The three lowest ³S levels of Be²⁺, with the nucleus screened at κ = 0.08

Two electrons move in continuous space around a fixed nucleus of charge 4. In atomic units,
H = p₁²/2 + p₂²/2 − 4exp(−0.08r₁)/r₁ − 4exp(−0.08r₂)/r₂ + 1/r₁₂.
The ³S sector has L = 0, even parity and antisymmetry in the positions of 1 and 2. Its continuum starts at E∞, the screened 1s energy of Be³⁺. Enclose its lowest levels E₁ ≤ E₂ ≤ E₃, relative to the binding energies Bₖ = E∞ − Eₖ, taking the bound on E₄ from a homotopy.

Bounds and the final ranges are rounded outwards (lower ends down, upper ends up), but Ritz values along the path to the nearest. Gaps, shortfalls and margins come from the printed numbers, unless stated otherwise.

The start. Dropping 1/r₁₂ leaves H(0), two electrons in −4exp(−0.08r)/r. Counting nodes in interval arithmetic gives −7.6847376958 ≤ E∞ ≤ −7.6847376956. Every other orbital lies above −1.7, and twice that exceeds E∞, so below E∞ one electron stays in 1s. Screening raises a level by between 0 and 0.32:
orbital | Coulomb | screened ≥ | Coulomb + 0.32
2s | −2.000000 | −1.698377 | −1.680000
3s | −0.888889 | −0.608323 | −0.568889
4s | −0.500000 | −0.246069 | −0.180000
5s | −0.320000 | −0.096484 | 0
6s | −0.222222 | −0.031292 | 0.097778
7s | −0.163265 | −0.005672 | 0.156735
Adding E∞, the lowest ³S levels of H(0) are at least −9.38312 (1s2s), −8.29307 (1s3s), −7.93081 (1s4s), −7.78123 (1s5s), −7.71603 (1s6s) and −7.69041 (1s7s).

The homotopy. H(t) = H(0) + t/r₁₂ increases with t, so a lower bound on a level holds for all later t. Each step picks a t at which level j is still under the known bound ρ on level j + 1, and bounds level j by Temple's inequality, Eⱼ ≥ ⟨H⟩ − σ²/(ρ − ⟨H⟩), for a function of 87 terms with variance σ². It starts from H(0)'s level 6, and rounds each bound down:
t | known | ⟨H(t)⟩ | σ² | new
0.345 | E₆ ≥ −7.69041 | −7.691163 | 4.83e-7 | E₅ ≥ −7.69181
0.78 | E₅ ≥ −7.69181 | −7.693825 | 3.64e-6 | E₄ ≥ −7.69564
So the index falls from 6 to 4.

The lowest Ritz values along the path, in the homotopy's space of 87 terms, with – for those above E∞:
t | E₁ | E₂ | E₃ | E₄ | E₅
0 | −9.38311 | −8.29306 | −7.93081 | −7.78122 | −7.71603
0.25 | −9.19880 | −8.20305 | −7.87989 | −7.75043 | −7.69753
0.5 | −9.02060 | −8.11734 | −7.83204 | −7.72217 | –
0.75 | −8.84868 | −8.03601 | −7.78738 | −7.69668 | –
1 | −8.68323 | −7.95922 | −7.74610 | – | –

Temple and Lehmann. Take the bound on E₄ as ρ = −7.69564. No level lies between E₃ and ρ, so (H − E₃)(H + 7.69564) ≥ 0. Any ψ with ⟨H⟩ < −7.69564 and variance σ² then gives E₃ ≥ ⟨H⟩ − σ²/(−7.69564 − ⟨H⟩). Temple's bound uses the third Rayleigh–Ritz function, and Lehmann's the function that maximizes the right-hand side, among
ψ = P(Ω) exp(−4r₁ − 0.75r₂) + P(Ω − 2) exp(−6r₁ − 6r₂) − (1 ↔ 2),
where each P(n) is any polynomial of degree n in r₁, r₂, r₁₂ (absent for n < 0). The table gives the Ritz upper bound, that function's variance, the two lower bounds, and the gap from Lehmann to Ritz.
Ω | terms | Ritz | σ² | Temple | Lehmann | gap/B₃ | seconds
1 | 4 | 0.603 | 34.4 | – | – | – | 0.04
2 | 10 | −7.320 | 8.86 | – | – | – | 0.06
3 | 21 | −7.745 | 0.00167 | −7.779 | −7.757 | 0.20 | 0.2
4 | 38 | −7.7455 | 0.00924 | −7.94 | −7.7502 | 0.077 | 0.4
5 | 63 | −7.746088 | 4.84e-5 | −7.74705 | −7.74645 | 0.0059 | 0.8
6 | 97 | −7.746095 | 9.95e-5 | −7.7481 | −7.746190 | 0.0015 | 2
7 | 142 | −7.7460978 | 2.81e-6 | −7.746154 | −7.746111 | 2.2e-4 | 3
8 | 199 | −7.7460979 | 1.14e-6 | −7.746121 | −7.7460999 | 3.3e-5 | 7
Up to Ω = 2 the Ritz value exceeds −7.69564, so no lower bound is given. Interval arithmetic certifies −7.7460999 ≤ E₃ ≤ −7.7460979, and the upper bound gives the scale B₃ ≈ 0.06136.

A certificate of 10 terms:
ψ = (1 − 3.88r₂ − 0.134r₁₂ + 2.4r₂² − 0.000557r₁r₁₂ + 0.0425r₁₂² − 0.336r₂³ − 0.00372r₁₂³) exp(−4r₁ − 0.75r₂) + (0.577r₂ + 2.02r₂²) exp(−6r₁ − 6r₂) − (1 ↔ 2)
has ⟨H⟩ ≈ −7.7451 and σ² ≈ 5.95e-4. Subtracting 5.95e-4/0.04946 gives E₃ ≥ −7.758, which is 0.19 B₃ short of the upper bound. Refitting without each term in turn, with unrounded coefficients, multiplies the shortfall by 8.2, 17, 3.4, 18, 1.0, 2.5, 20, 1.8, 1.5, 1.3.

Where the slack in E₃ is. By quadrature, each range of the larger distance holds these shares of the Ritz function's probability and variance:
max(r₁, r₂) | probability at Ω = 6 | σ² at Ω = 3 | σ² at Ω = 6
below 0.1 | < 0.1% | 5.4% | 20.2%
0.1 to 1 | 1.0% | 66.8% | 67.3%
1 to 8 | 40.3% | 22.8% | 10.1%
8 to 20 | 58.7% | 5.0% | 2.3%
above 20 | < 0.1% | < 0.1% | 0.1%

Level 2. The lower bound on E₃, rounded down, now serves as ρ = −7.747, with
ψ = P(Ω) exp(−4r₁ − r₂) + P(Ω − 2) exp(−6r₁ − 6r₂) − (1 ↔ 2).
Ω | terms | Ritz | σ² | Temple | Lehmann | gap/B₂ | seconds
1 | 4 | −7.52 | 9.40 | – | – | – | 0.03
2 | 10 | −7.9584 | 0.0137 | −8.024 | −7.9682 | 0.036 | 0.06
3 | 21 | −7.9590 | 0.00270 | −7.972 | −7.9611 | 0.0077 | 0.2
4 | 38 | −7.959217 | 1.05e-4 | −7.95972 | −7.95948 | 9.6e-4 | 0.4
5 | 63 | −7.959219 | 3.34e-5 | −7.95938 | −7.959276 | 2.1e-4 | 1
6 | 97 | −7.9592201 | 7.41e-6 | −7.959256 | −7.959233 | 4.7e-5 | 2
7 | 142 | −7.95922023 | 1.27e-6 | −7.9592263 | −7.9592219 | 6.1e-6 | 4
8 | 199 | −7.959220239 | 1.50e-7 | −7.95922095 | −7.95922045 | 7.7e-7 | 7
Up to Ω = 1 the Ritz value exceeds −7.747, so no lower bound is given. At Ω = 2, by the unrounded values, Lehmann gives up about 6.0e-4 in ⟨H⟩ to cut σ² from 0.0137 to 0.00217. So −7.95922045 ≤ E₂ ≤ −7.959220239, and the upper bound gives the scale B₂ ≈ 0.2745.

A certificate of 9 terms:
ψ = (1 − 3.1r₂ − 0.16r₁₂ + 1.4r₂² − 0.00091r₁r₁₂ + 0.051r₁₂² − 0.056r₂³ − 0.0041r₁₂³) exp(−4r₁ − r₂) + (0.96r₂r₁₂) exp(−6r₁ − 6r₂) − (1 ↔ 2)
has ⟨H⟩ ≈ −7.95873 and σ² ≈ 0.001034. Subtracting 0.001034/0.21173 gives E₂ ≥ −7.9637, which is 0.016 B₂ short of the upper bound. Refitted without each term in turn, the shortfall grows by factors of 8.5, 11, 4.4, 6.8, 1.0, 2.4, 1.4, 1.4, 1.8.

Uncertified moments of three trial functions for E₂, where a cusp is the mean logarithmic slope of ψ at contact:
function | Ritz, Ω = 2 | Lehmann, Ω = 2 | Ritz, Ω = 8
⟨r₁⟩ = ⟨r₂⟩ | 2.370 | 2.399 | 2.322
⟨r₁₂⟩ | 4.386 | 4.444 | 4.291
⟨1/r₁₂⟩ | 0.2893 | 0.2798 | 0.2979
cusp in r₁ (Kato's value: −4) | −3.996 | −4.000 | −4.000

Level 1. The lower bound on E₂, rounded down, now serves as ρ = −7.96, with
ψ = P(Ω) exp(−4r₁ − 2r₂) + P(Ω − 2) exp(−6r₁ − 6r₂) − (1 ↔ 2).
Ω | terms | Ritz | σ² | Temple | Lehmann | gap/B₁ | seconds
0 | 1 | −7.60 | 24.9 | – | – | – | 0.02
1 | 4 | −8.65 | 0.418 | −9.26 | −8.77 | 0.12 | 0.03
2 | 10 | −8.6822 | 0.0220 | −8.713 | −8.6852 | 0.0030 | 0.05
3 | 21 | −8.68320 | 0.00144 | −8.6852 | −8.68335 | 1.5e-4 | 0.2
4 | 38 | −8.683237 | 2.26e-5 | −8.683269 | −8.683252 | 1.5e-5 | 0.4
6 | 97 | −8.68323766 | 1.00e-6 | −8.6832391 | −8.68323830 | 6.4e-7 | 2
Up to Ω = 0 the Ritz value exceeds −7.96, so no lower bound is given. At Ω = 2, by the unrounded values, Lehmann gives up about 0.0023 in ⟨H⟩ to cut σ² from 0.0220 to 0.00380. So −8.68323830 ≤ E₁ ≤ −8.68323766, and the upper bound gives the scale B₁ ≈ 0.9985.

A certificate of 8 terms:
ψ = (r₁₂ + 13r₂² − 1.8r₁r₂ − 2.6r₁² + 1.8r₁r₁₂ − 2.7r₂³ + 1.1r₁²r₂ + 0.77r₂⁴) exp(−4r₁ − 2r₂) − (1 ↔ 2)
has ⟨H⟩ ≈ −8.68284 and σ² ≈ 0.00151. Subtracting 0.00151/0.72284 gives E₁ ≥ −8.6850, which is 0.0018 B₁ short of the upper bound. Refitted without each term in turn, the shortfall grows by factors of 16, 63, 5.3, 2.9, 5.3, 3.4, 1.7, 2.5.

What mattered for E₁. With the space at Ω = 4 restricted in one way at a time, the unrounded bounds lie this far from the unrounded Ritz value at Ω = 6, in units of B₁:
restriction | terms | Ritz above | Lehmann below
full space | 38 | 3.6e-7 | 1.4e-5
without exp(−6r₁ − 6r₂) | 35 | 5.1e-7 | 2.2e-5
no r₁₂ in P | 17 | 0.0015 | 0.026
even powers of r₁₂ in P | 24 | 1.0e-4 | 0.0057
P linear in r₁₂ | 28 | 1.9e-5 | 8.5e-4
P quadratic in r₁₂ | 34 | 9.0e-7 | 5.9e-5

What the starting level buys:
start at t = 0 | steps in t | E₄ ≥ | margin over E₃'s upper bound, in B₃
E₄ ≥ −7.78123 | none | −7.78123 | too low
E₅ ≥ −7.71603 | 0.54 | −7.71927 | 0.44
E₆ ≥ −7.69041 | 0.345, 0.78 | −7.69564 | 0.82

What follows. One unit of energy is about 27.211 eV, and the approximate values come from the lower ends. The last 2 columns show how far each lower bound falls short of the best upper one, divided by that level's scale.
k | Bₖ | ≈ Bₖ in eV | H(0) | Lehmann
1 | 0.99849996 to 0.99850061 | 27.2 | 0.70 | 6.4e-7
2 | 0.274482543 to 0.274482755 | 7.47 | 1.2 | 7.7e-7
3 | 0.0613602 to 0.0613623 | 1.67 | 3.0 | 3.3e-5
Any fourth ³S level is bound by at most 0.011.